A biaxial molecular magnet of spin 6 in a tilted field: bounds from sums of squares

A giant spin has the anisotropy D S_z² + E′(S_x² − S_y²), with D = 1 and E′ = −0.1, so that x is its easy axis and z its hard one. The Zeeman field is (6, 0, 6). On the 13 states of S = 6, with [S_x, S_y] = iS_z,
H = −0.1 S_x² + 0.1 S_y² + S_z² − 6 S_x − 6 S_z.
Bound the lowest eigenvalue E.

Bounds are rounded outwards (lower ones down, upper ones up). Gaps and percentages come from the printed numbers, unless stated otherwise.

A coherent state along the unit vector n has ⟨S_x²⟩ = 33 n_x² + 3, so ⟨H⟩ = −3.3 n_x² + 3.3 n_y² + 33 n_z² − 36 n_x − 36 n_z + 3. At n = (√0.8911, 0, 0.33), E ≤ −42.210. At the unrounded minimum the curvatures of ⟨H⟩/S are 8.5451 and 17.165, so harmonic fluctuations would lower its −42.2115 by (√17.165 − √8.5451)²/4, to −42.5835 (uncertified). With m the projection on the unrounded best n, the states m = 5 and 4 lie 12.9 and 24.8 above m = 6, and |⟨6|H|4⟩| ≈ 3.18. Mixing m ≥ 4 gives E ≤ −42.6171, m ≥ 2 gives E ≤ −42.6346 and m ≥ −2 gives E ≤ −42.6357.

Berezin–Lieb. H is an integral over coherent-state projectors, which resolve the identity, of a function found by S_x → 7 n_x and S_x² → 7·7.5 n_x² − 3.5. So E is at least that function's minimum on the sphere. The function is −5.25 n_x² + 5.25 n_y² + 52.5 n_z² − 42 n_x − 42 n_z − 3.5. Adding 26.775 (n² − 1) and completing squares, E ≥ −3.5 − 26.775 − 21²/21.525 − 21²/79.275 ≥ −56.326.

Real squares. Adding 0.58 times the Casimir S_x² + S_y² + S_z² = 42 gives H + 24.36 = 0.48 S_x² + 0.68 S_y² + 1.58 S_z² − 6 S_x − 6 S_z. Completing each square, E ≥ −24.36 − 3²/0.48 − 3²/1.58 ≥ −48.807. Equality would need the sharp values S_x = 6.25, S_y = 0 and S_z ≈ 1.90, against ΔS_y ΔS_z ≥ |⟨S_x⟩|/2 = 3.125.

Complex squares are positive too, and bring in the commutators:
A = 0.445 S_x + 0.096 iS_y − 2.509, A†A = 0.198025 S_x² + 0.009216 S_y² − 2.23301 S_x − 0.04272 S_z + 6.295081,
B = 1.545 S_z − 0.982 iS_y − 2.952, B†B = 0.964324 S_y² + 2.387025 S_z² − 1.51719 S_x − 9.12168 S_z + 8.714304.
With 0.545 times the Casimir,
H + 22.89 = 0.445 S_x² + 0.645 S_y² + 1.545 S_z² − 6 S_x − 6 S_z = A†A/0.445 + B†B/1.545 + r S_y² − 2.509²/0.445 − 2.952²/1.545,
where r = 0.645 − 0.096²/0.445 − 0.982²/1.545 ≈ 0.00013 > 0. So E ≥ −22.89 − 2.509²/0.445 − 2.952²/1.545 ≥ −42.677.

Diagonalization gives E ≤ −42.635771, which is about 0.424 below the best coherent state's −42.2115. Gaps are shares of that 0.424. The ground state's unrounded moments give ⟨A†A/0.445⟩ ≈ 0.035, ⟨B†B/1.545⟩ ≈ 0.0054 and ⟨r S_y²⟩ ≈ 0.00057. The harmonic estimate is too high by 12%. The best sums of squares of polynomials of degree d in the spin give these bounds, beside the (uncertified) moments of their dual solutions. Each row has its own certificate, which isn't printed, so d = 1 can beat the rounded squares above.
d | operators | E ≥ | gap | ⟨S_x²⟩ | ⟨S_y²⟩ | ⟨S_z²⟩ | ⟨S_x⟩ | ⟨S_z⟩ | time
1 | 4 | −42.675943 | 9.5% | 32.11 | 4.44 | 5.45 | 5.65 | 1.91 | 20 ms
2 | 9 | −42.635773 | 0.00047% | 32.19 | 4.28 | 5.52 | 5.65 | 1.91 | 50 ms
exact | – | −42.635772 | – | 32.19 | 4.28 | 5.52 | 5.65 | 1.91 | –

For other spins, with the linear terms multiplied by S/6, the energy, that scale and each method's gap are below. The row S = 6 uses the figures above, and the others unrounded ones.
S | E ≤ | scale | Berezin–Lieb | real squares | d = 1 | d = 2
3 | −10.024 | 0.204 | 3504% | 1480% | 20% | 0.012%
6 | −42.635 | 0.424 | 3229% | 1455% | 9.5% | 0.00047%
12 | −175.629 | 0.862 | 3102% | 1447% | 4.7% | ≤0.01%
24 | −712.703 | 1.74 | 3043% | 1444% | 2.3% | ≤0.01%